Building the Kantorovich potential of four electrons on 8 sites of a simple cubic lattice

A finite lattice model has four electrons, at most one per site. The sites are A (0,0,0), B (0,1,0), C (0,0,1), D (1,0,1), E (0,1,1), F (1,1,1), G (0,2,1), H (0,1,2). The Coulomb pair energy 100/r is rounded to w = 100, 71, 58, 50, 45 at squared distances r² = 1, 2, 3, 4, 5. The mean occupations are ρ = A 0.4, B 0.4, C 0.6, D 0.4, E 0.8, F 0.6, G 0.4, H 0.4. A plan is a mixture of configurations (lists of occupied sites) with these means, and V is the least mean repulsion of any plan. No quantum state with these occupations has less.

The pair energies are
    B   C   D   E   F   G   H
A 100 100  71  71  58  45  45
B      71  58 100  71  71  50
C         100 100  71  50  71
D              71 100  45  58
E                 100 100 100
F                      71  71
G                          71

Given any potential u on the sites, call a configuration's repulsion minus its sum of u its net energy. If c is the lowest of the 70 net energies, averaging gives V ≥ c + Σ u_i ρ_i. Start from u = 0. The lowest configuration is ADGH, so V ≥ c = 71 + 45 + 45 + 45 + 58 + 71 = 335.

If every lowest configuration has at most k electrons in a set S, but ρ(S) > k, raising u on S by δ gains δ(ρ(S) − k), until a fuller configuration ties. Each step scans many sets for an S with a large gain. It lists the configurations that are lowest, then one that ties with them soonest and its present net energy.
1. S = CDEF has ρ = 2.4 but gets 1 from ADGH. CDFG has 3 there, at 437, so δ = 102/2 = 51. Now u = (0, 0, 51, 51, 51, 51, 0, 0), c = 284, V ≥ 406.4.
2. S = BEF has ρ = 1.8 but gets at most 1 from ADGH, CDFG. BCFG has 2 there, at 405 − 51 − 51 = 303, so δ = 19. Now u = (0, 19, 51, 51, 70, 70, 0, 0), c = 265, V ≥ 421.6.
3. S = E has ρ = 0.8 but gets none from BCFG, BCFH, CDFG. ADEF has 1 there, at 471 − 51 − 70 − 70 = 280, so δ = 15. Now u = (0, 19, 51, 51, 85, 70, 0, 0), c = 265, V ≥ 433.6.
4. S = CE has ρ = 1.4 but gets 1 from ADEF, BCFG, BCFH, CDFG. CDEG has 2 there, at 466 − 51 − 51 − 85 = 279, so δ = 14. Now u = (0, 19, 65, 51, 99, 70, 0, 0), c = 251, V ≥ 439.2.
5. S = EH has ρ = 1.2 but gets at most 1 from ADEF, BCFG, BCFH, CDEG, CDFG. ADEH has 2 there, at 416 − 51 − 99 = 266, so δ = 15. Now u = (0, 19, 65, 51, 114, 70, 0, 15), c = 236, V ≥ 442.2.
6. S = ABCE has ρ = 2.2 but gets 2 from ADEF, ADEH, BCFH, CDEG. BCEF has 3 there, at 513 − 19 − 65 − 114 − 70 = 245, so δ = 9. Now u = (9, 28, 74, 51, 123, 70, 0, 15), c = 218, V ≥ 444.
7. S = EFGH has ρ = 2.2 but gets 2 from ADEF, ADEH, BCEF, BCFH, CDEG. CEFG has 3 there, at 492 − 74 − 123 − 70 = 225, so δ = 7. Now u = (9, 28, 74, 51, 130, 77, 7, 22), c = 204, V ≥ 445.4.
8. S = ABG has ρ = 1.2 but gets 1 from ADEF, ADEH, BCEF, BCFH, CDEG, CEFG. ADEG has 2 there, at 403 − 9 − 51 − 130 − 7 = 206, so δ = 2. Now u = (11, 30, 74, 51, 130, 77, 9, 22), c = 202, V ≥ 445.8.

The lowest configurations can now be mixed into ρ, and such a plan attains the bound:
probability | configuration | repulsion | sum of u
0.2 | ADEG | 71 + 71 + 45 + 71 + 45 + 100 = 403 | 201
0.2 | ADEH | 71 + 71 + 45 + 71 + 58 + 100 = 416 | 214
0.2 | BCEF | 71 + 100 + 71 + 100 + 71 + 100 = 513 | 311
0.2 | BCFH | 71 + 71 + 50 + 71 + 71 + 71 = 405 | 203
0.2 | CEFG | 100 + 71 + 50 + 100 + 100 + 71 = 492 | 290
Hence V = 0.2·403 + 0.2·416 + 0.2·513 + 0.2·405 + 0.2·492 = 445.8, which is 98.56 below the mean field, Σ_{i<j} w_ij ρ_i ρ_j = 544.36. Relative to that 98.56, the gap was 112% initially, 25% after step 2, 6.7% after step 4, 1.8% after step 6 and 0.41% after step 7.

An error in the potential leaves the bound valid, at this price:
change | a lowest configuration | change in c | change in Σ u_i ρ_i | loss
u_E + 5 | ADEF | −5 | 4 | 1
u_E − 5 | BCFH | 0 | −4 | 4
u_F + 5 | ADEF | −5 | 3 | 2
u_F − 5 | ADEG | 0 | −3 | 3
u_B + 5 | BCEF | −5 | 2 | 3
u_B − 5 | ADEF | 0 | −2 | 2
u_G + 5 | ADEG | −5 | 2 | 3
u_G − 5 | ADEF | 0 | −2 | 2